The low levels of HeH₄⁵⁺ as a centred trigonal pyramid

Nucleus 1 (charge 1) is at (0,0,0); nuclei 2–4 (charge 1) are at height z = 0, 2.5 from the z axis, at azimuths 0°, 120° and 240°; nucleus 5 (charge 2) is at (0,0,2.5). They are held fixed. An electron in ℝ³, at distances r₁, …, r₅ from them, has H = −½Δ − 1/r₁ − 1/r₂ − 1/r₃ − 1/r₄ − 2/r₅ in atomic units. Which levels lie below −1.28, and in what order?

Bounds are rounded outwards (lower ones down, upper ones up). Gaps come from the printed bounds.

The point group C₃v makes the sites within {2–4} equivalent. Its 3 symmetry sectors are named here by a function that belongs to each, about the centroid, (s) being the invariant one and φ the azimuth; (x,y) is 2-fold. The second level of (s) is called 2(s). One s orbital on each of the 5 sites spans 3×(s) and (x,y), and the 15 p orbitals span 4×(s), 5×(x,y) and (sin 3φ).

The table gives the distances Rᵢⱼ and, from their unrounded values, the potential of the other charges Zⱼ and ⟨H⟩ (rounded up) in each nucleus's own 1s orbital.
site | to 1 | to 2 | to 3 | to 4 | to 5 | Σ Zⱼ/Rᵢⱼ | 1s energy
1 | 0 | 2.5 | 2.5 | 2.5 | 2.5 | 2.00 | −2.45
2 | 2.5 | 0 | 4.33 | 4.33 | 3.54 | 1.43 | −1.91
5 | 2.5 | 3.54 | 3.54 | 3.54 | 0 | 1.25 | −3.24

By Birman–Schwinger, the levels below −(1.6)²/2 are as many as the eigenvalues above 1.6 of Σ ZᵢPᵢₙ/n, where Zᵢ is site i's charge and Pᵢₙ projects on its shell n of Sturmians (hydrogen orbitals with exponent 1.6) in the inner product of −½Δ + 1.28. Past shell N, replacing 1/n by 0 can only lower that count, and by 1/(N+1) only raise it. The larger count is finite once 6/(N+1) < 1.6, from N = 3 on. Interval arithmetic gives these numbers of levels in each sector, and of states in all:
N | (s) | (x,y) | others | states | time
2 | ≥2 | ≥0 | ≥0 | ≥2 | 4 ms
3 | 2–14 | 1–11 | 0–1 | 4–37 | 10 ms
4 | 2–7 | 1–4 | 0 | 4–15 | 10 ms
6 | 4–5 | 3 | 0 | 10–11 | 30 ms
8 | 5 | 3 | 0 | 11 | 80 ms
So exactly 11 states, not counting spin, lie below −1.28.

Moving the exponent from 1.6 until a count changes encloses each level E.
level | N=4 (0.1 s) | N=8 (0.4 s) | N=12 (3.0 s) | functions | last gap/(−E)
1(s) | [−3.96, −2.58] | [−3.38, −3.12] | [−3.306, −3.216] | 664 | 3%
2(s) | [−2.57, −2.06] | [−2.475, −2.427] | [−2.463, −2.445] | 664 | 0.7%
3(s) | [−2.05, −1.23] | [−1.754, −1.700] | [−1.738, −1.719] | 664 | 1%
4(s) | [−1.87, −1.13] | [−1.633, −1.562] | [−1.609, −1.586] | 664 | 1%
5(s) | [−1.67, −0.87] | [−1.429, −1.334] | [−1.402, −1.370] | 664 | 2%
1(x,y) | [−2.17, −1.61] | [−1.992, −1.960] | [−1.9829, −1.9736] | 1078 | 0.5%
2(x,y) | [−1.79, −1.08] | [−1.587, −1.547] | [−1.577, −1.565] | 1078 | 0.8%
3(x,y) | [−1.50, −0.97] | [−1.381, −1.369] | [−1.3780, −1.3756] | 1078 | 0.2%
Of 15 pairs of levels in different sectors, these columns order 5, 13 and 14. N = 12 proves 1(s) < 2(s) < 1(x,y) < 3(s) < 4(s) < 2(x,y) < (5(s), 3(x,y), overlapping).

The counts are also what Lehmann's method needs. If (H−λ)(H+1.28) is negative on the span of m independent trial functions of a sector, the top m of its counted levels lie above λ. With Ritz's upper bounds, even-tempered s, p, d and f Gaussians of that symmetry give
1(s) in [−3.268838, −3.268798], 2(s) in [−2.455778, −2.455742], 3(s) in [−1.73024, −1.73010], 4(s) in [−1.59859, −1.59840] and 5(s) in [−1.38854, −1.38799] (239 functions, 7.1 s);
1(x,y) in [−1.979305, −1.979215], 2(x,y) in [−1.57257, −1.57222] and 3(x,y) in [−1.3784, −1.3771] (234 functions, 10 s).
Taking the better of each pair of bounds, 1(s) < 2(s) < 1(x,y) < 3(s) < 4(s) < 2(x,y) < 5(s) < 3(x,y).

The first excitation, to 2(s), costs between 0.813 and 0.814.

With all lengths times 0.5, N = 12 gives 1(s) in [−4.742, −4.726], 2(s) in [−3.493, −3.473], 1(x,y) in [−2.9594, −2.9550], 3(s) in [−2.2306, −2.2253], 4(s) in [−1.9120, −1.9053], 2(x,y) in [−1.9120, −1.9079], 5(s) in [−1.654, −1.641] and 3(x,y) in [−1.76516, −1.76439]. So on the way 5(s) crosses 3(x,y).